Squares of differential operators for a position-dependent mass

(a) On the line, with p = −i d/dx, let H = 2px²p + p² + 6x⁴ − (1/2)x². Enclose E₀, the infimum of ⟨H⟩.
(b) As in (a), with H = 4px²p + p² + 6x⁴ − (1/2)x².

Bounds are rounded outwards (lower ones down, upper ones up). Gaps and percentages come from the rounded numbers as printed.

(a) H is real, so take ψ real. Products are reduced by parts: ∫fψψ′ = −½∫f′ψ².

The squares
  6‖x²ψ − (5/18)ψ‖² = ⟨6x⁴ − (10/3)x² + 25/54⟩
  2‖xψ′‖² = ⟨2px²p⟩
  ‖ψ′ + (5/3)xψ‖² = ⟨p² + (25/9)x² − 5/3⟩
  (1/18)‖xψ‖² = ⟨(1/18)x²⟩
add up to ⟨H − 65/54⟩, so E₀ ≥ 65/54 > 1.203.

Mixing xψ′ into the squares does better:
  6‖x²ψ + (9/16)xψ′ + (5/48)ψ‖² = ⟨(243/128)px²p + 6x⁴ − (71/8)x² − 55/192⟩
  (13/128)‖xψ′ + (3/13)ψ‖² = ⟨(13/128)px²p − 15/832⟩
  ‖ψ′ + (23/8)xψ‖² = ⟨p² + (529/64)x² − 23/8⟩
  (7/64)‖xψ‖² = ⟨(7/64)x²⟩
These add up to ⟨H − 124/39⟩, so E₀ ≥ 124/39 > 3.179.

The state e^(−5x²/4) has ⟨px²p⟩ = 3/4, ⟨p²⟩ = 5/4, ⟨x⁴⟩ = 3/25 and ⟨x²⟩ = 1/5, so E₀ ≤ 3/2 + 5/4 + 18/25 − 1/10 = 337/100 = 3.37.

So 3.179 ≤ E₀ ≤ 3.370, a gap of 8.2% of the height above the least value of H's Weyl symbol (2.34). Numerically (uncertified) E₀ ≈ 3.3320. On the same scale the lower bounds 1.203 and 3.179 miss it by 91% and 6.5%, and the upper by 1.6%.

(b) The squares
  6‖x²ψ − (5/18)ψ‖² = ⟨6x⁴ − (10/3)x² + 25/54⟩
  4‖xψ′‖² = ⟨4px²p⟩
  ‖ψ′ + (5/3)xψ‖² = ⟨p² + (25/9)x² − 5/3⟩
  (1/18)‖xψ‖² = ⟨(1/18)x²⟩
add up to ⟨H − 65/54⟩, so E₀ ≥ 65/54 > 1.20.

Mixing xψ′ into the squares does better:
  6‖x²ψ + (4/5)xψ′ + (1/4)ψ‖² = ⟨(96/25)px²p + 6x⁴ − (57/5)x² − 33/40⟩
  (4/25)‖xψ′ + (5/8)ψ‖² = ⟨(4/25)px²p − 3/80⟩
  ‖ψ′ + (33/10)xψ‖² = ⟨p² + (1089/100)x² − 33/10⟩
  (1/100)‖xψ‖² = ⟨(1/100)x²⟩
These add up to ⟨H − 333/80⟩, so E₀ ≥ 333/80 > 4.16.

The state e^(−3x²/2) has ⟨px²p⟩ = 3/4, ⟨p²⟩ = 3/2, ⟨x⁴⟩ = 1/12 and ⟨x²⟩ = 1/6, so E₀ ≤ 3 + 3/2 + 1/2 − 1/12 = 59/12 < 4.92.

So 4.16 ≤ E₀ ≤ 4.92, a gap of 29% of the height above the least value of H's Weyl symbol (2.65). Numerically (uncertified) E₀ ≈ 4.641. On the same scale the lower bounds 1.20 and 4.16 miss it by 130% and 18%, and the upper by 11%.